Lowest level of an octomino with repulsive walls

A B C
D E ·
F G H

In the union of these 8 unit squares, a particle has the energy ∫|∇ψ|² + ∮αψ², so that ∂ψ/∂n + αψ = 0 on the boundary. Here α = 1 on every wall. Bound the lowest eigenvalue λ, in the continuum. Also bound s = ∫ψ² over the walls with α = 1, for the normalized ground state.

Bounds are rounded outwards (lower ones down, upper ones up). Gaps and the bounds on s come from the printed numbers.

A constant ψ gives λ ≤ (1×14)/8 = 7/4. Along a straight run of squares, the energy per unit probability is at least the lowest level of an interval with the same length and end coefficients.

direction | runs | length | α at the ends | level ≥
along x | ABC, FGH | 3 | 1, 1 | 0.4340
along x | DE | 2 | 1, 1 | 0.7401
along y | ADF, BEG | 3 | 1, 1 | 0.4340
along y | C, H | 1 | 1, 1 | 1.7070

No square's two runs are cheaper than A's, so slicing gives λ ≥ 0.868.

From above, try a piecewise bilinear ψ with these corner values:

 7 11  9  4
12 19 12  4
12 19 12  4
 7 11  9  4

Summed over A to H, ∫|∇ψ|² = (444 + 328 + 276 + 294 + 294 + 444 + 328 + 276)/6 = 1342/3 and ∫ψ² = (5622 + 6010 + 2028 + 8796 + 8796 + 5622 + 6010 + 2028)/36 = 11228/9. The integral of ψ² is 3292/3 where α = 1. So λ ≤ 993/802 ≤ 1.239.

Hersch's method gives each shared edge its own number p, and adds p∫ψ² over that edge to the energy on one side and −p∫ψ² on the other, which changes nothing in total. Each square then separates into intervals with these Robin coefficients at their ends (α at walls), and λ is at least the lowest square's level. The table gives each interval's two coefficients and its ground state, with rounded constants and coordinates measured within the square, and adds up the exact levels, each rounded down.

square | x ends: ground state | y ends: ground state | level ≥
A | (1, −0.025): cos(0.842x − 0.87) | (−0.226, 1): sin(0.658(1−y) + 0.58) | 0.7081 + 0.4329 = 1.1410
B | (0.025, 0.801): cos(0.810x − 0.031) | (−0.19, 1): cos(0.696y + 0.27) | 0.6567 + 0.4846 = 1.1413
C | (−0.801, 1): sinh(0.752(1−x) + 0.98) | (1, 1): cos(1.31y − 0.65) | −0.5659 + 1.7070 = 1.1411
D | (1, −0.026): cos(0.841x − 0.87) | (0.226, 0.226): cos(0.660y − 0.33) | 0.7068 + 0.4354 = 1.1422
E | (0.026, 1): cos(0.879x − 0.030) | (0.19, 0.19): cos(0.607y − 0.30) | 0.7729 + 0.3682 = 1.1411
F | (1, −0.025): cos(0.842x − 0.87) | (1, −0.226): sin(0.658y + 0.58) | 0.7081 + 0.4329 = 1.1410
G | (0.025, 0.801): cos(0.810x − 0.031) | (1, −0.19): cos(0.696y − 0.96) | 0.6567 + 0.4846 = 1.1413
H | (−0.801, 1): sinh(0.752(1−x) + 0.98) | (1, 1): cos(1.31y − 0.65) | −0.5659 + 1.7070 = 1.1411

Hence λ ≥ 1.1410, set by A and F. Subdividing tightens this. Each row below uses the optimal p on its grid for the lower bound, and Rayleigh–Ritz with piecewise biquadratic functions for the upper one. Graded parts grow as 1:3:5:… from both ends.

parts per side | numbers p | functions | lower | upper | gap/upper | time
1 | 9 | 47 | 1.1414 | 1.1505 | 0.79% | 10 ms
2 equal | 50 | 157 | 1.1454 | 1.1493 | 0.34% | 20 ms
4 graded | 228 | 569 | 1.1476 | 1.1488 | 0.10% | 30 ms
8 graded | 968 | 2161 | 1.14837 | 1.14866 | 0.025% | 0.1 s
16 graded | 3984 | 8417 | 1.148566 | 1.148639 | 0.0064% | 0.4 s

If α = 1 is changed to β, the old ground state shows that the new level is at most 1.148639 + (β − 1)s.

β | lower | upper | hence
0.5 | 0.69174 | 0.69180 | s ≤ 0.914
0.9 | 1.0698 | 1.0700 | s ≤ 0.789
1.1 | 1.2221 | 1.2223 | s ≥ 0.734
1.5 | 1.4747 | 1.4750 | s ≥ 0.652

The best biquadratic trial state has s = 0.761, with 31.8% along the left of ADF, 20.8% along the bottom of FGH, 20.8% along the top of ABC, 14.0% along the right of E and 12.6% along the other four.